The best shape of cluster for the spinless t–V model on the Laves graph at n = 1/2

Spinless fermions move on an infinite three-dimensional lattice with sites A, B, C and D in each cell. Each cell's bonds, with the far end's cell offset in brackets, are A–B, A–C, A–D, B–C(1,0,0), C–D(0,1,0), D–B(0,0,1). Each site has three bonds.

  H = Σ_bonds [−t T_ij + V q_i q_j],

with T_ij = c†_i c_j + h.c. and q_i = n_i − ½. Here t = 1 and V = 1.5. There are n = 1/2 fermions per site, or 2 per cell, and e is the ground-state energy per site.

Which of these clusters of seven sites gives the highest lower bound on e? Sites are named by position, so B100 is site B of cell (1,0,0).
  (a) A001 B001 C001 D010 A011 B011 D011
  (b) A000 B000 C000 D000 B001 C101 D111
  (c) A000 B000 C000 D000 B001 D010 B011
  (d) A000 B000 C000 D000 A001 B001 C101
  (e) A000 B000 A100 C100 A110 D110 B111
  (f) A000 B000 C000 D000 B001 D010 C100

Bounds are rounded outwards (lower ones down, upper ones up). Gaps come from the printed numbers.

Averaging a ground state over the lattice's symmetries keeps its energy and gives equivalent terms equal means. All sites are equivalent. So if a cluster operator h has the same total coefficient, for each type of term, as one cell of H, then 4e = ⟨h⟩, which is at least the lowest level λ of h over all sectors of particle number. Particle–hole symmetry makes a chemical potential unnecessary. A cluster's means refer to the lowest state of h, or to a mixture if there are several. A cell has six bonds, so with the sites numbered as listed, equal weights are:
cluster | bonds | shape | weight of a bond | of a site
(a) | 12 13 37 46 56 57 | path | 1 | 4/7
(b) | 12 13 14 45 56 67 | tree | 1 | 4/7
(c) | 12 13 14 36 45 67 | tree | 1 | 4/7
(d) | 12 13 14 46 56 67 | tree | 1 | 4/7
(e) | 12 24 34 46 56 67 | tree | 1 | 4/7
(f) | 12 13 14 27 36 45 | tree | 1 | 4/7

Upper bounds come from trial states. Uncorrelated sites, filled at random, have energy 0. A Hartree–Fock state in a doubled cell (densities that differ by up to 0.59 on equivalent sites) gives e ≤ −0.9567. Separate rods holding 5/6 of the bonds, in matrix-product states of bond dimension 50, give e ≤ −0.8950. A gap is the distance from a lower bound to −0.9567, relative to the energy 0.9567 gained over the uncorrelated sites.

N lists the particle numbers in one optimal mixture, with uncertified probabilities.
cluster | equal weights | optimized weights | gap | N | seconds
(a) | −1.3038 | −1.2593 | 32% | 3 (0.50), 4 (0.50) | 0.1
(b) | −1.2517 | −1.1191 | 17% | 2 (0.04), 3 (0.46), 4 (0.46), 5 (0.04) | 0.2
(c) | −1.2782 | −1.1156 | 17% | 2 (0.06), 3 (0.44), 4 (0.44), 5 (0.06) | 0.1
(d) | −1.1105 | −1.0973 | 15% | 2 (0.50), 5 (0.50) | <0.1
(e) | −1.2444 | −1.0995 | 15% | 3 (0.50), 4 (0.50) | 0.1
(f) | −1.2987 | −1.1147 | 17% | 3 (0.50), 4 (0.50) | <0.1

Cluster (d) is best either way. Reweighting helps (f) most, by 0.1840.

The weights of (a) round to
  h = −0.86(T_12 + T_46)/2 − 2.14(T_13 + T_56)/2 − 3(T_37 + T_57)/2 + 1.4(q_1 q_2 + q_4 q_6)/2 + 3.1(q_1 q_3 + q_5 q_6)/2 + 4.5(q_3 q_7 + q_5 q_7)/2.
With 0, 1, 2, … fermions the lowest levels are about 2.25, −2.12, −4.31, −5.037, −5.037, −4.31, −2.12, 2.25. The proved minimum gives e ≥ −5.0370/4 ≥ −1.2593.

The weights of (e) round to
  h = −0.1 T_12 − 1.04 T_24 − 1.05 T_34 − 1.85 T_46 − 1.96(T_56 + T_67)/2 − 0.11 q_1 q_2 + 1.67 q_2 q_4 + 1.37 q_3 q_4 + 3.52 q_4 q_6 + 2.55(q_5 q_6 + q_6 q_7)/2.
The levels are about 2.25, −3.20, −4.31, −4.398, −4.398, −4.31, −3.20, 2.25. The proved minimum gives e ≥ −4.3980/4 = −1.0995.

For (d), h is the sum over rows of the coefficient times the average of the operators.
operators | equal share | mean at equal shares (uncertified) | optimized coefficient, rounded
T_ij, total −6:
  T_12, T_13, T_56, T_67 | 2/3 | 0.56 | −3.91
  T_14, T_46 | 1/3 | 0.44 | −2.09
q_i q_j, total 9:
  q_1 q_2, q_1 q_3, q_5 q_6, q_6 q_7 | 2/3 | −0.16 | 3.14
  q_1 q_4, q_4 q_6 | 1/3 | −0.13 | 5.86
The levels are about 2.25, −2.06, −4.389, −4.29, −4.29, −4.389, −2.06, 2.25. The proved minimum gives e ≥ −4.3890/4 ≥ −1.0973. Equal weights let ⟨T_12⟩ exceed ⟨T_14⟩ by 0.12, and the optimum brings both to about 0.52.

The gap 0.1406 of (d) splits among the terms of H by the difference of their uncertified means:
term | coefficient per site | mean in the bound | in the best trial state | part of the gap
T_ij | −1.5 | 0.5202 | 0.4349 | 0.128
q_i q_j | 2.25 | −0.1409 | −0.1353 | 0.013

Two shapes can share H, each adding its own λ. Pairing (d) with (e) gives −1.0972, and pairing it with (a), (b), (c) or (f) gains nothing at this precision.

Result: −1.0972 ≤ e ≤ −0.9567, a gap of 15%. The lower bound comes from pairing (d) with (e), by a separate certificate that is not shown.

With V tripled, the optimized bounds become (a) −2.0381, (b) −1.9460, (c) −1.9340, (d) −1.9311, (e) −1.9018 and (f) −1.9280, so now (e) is best.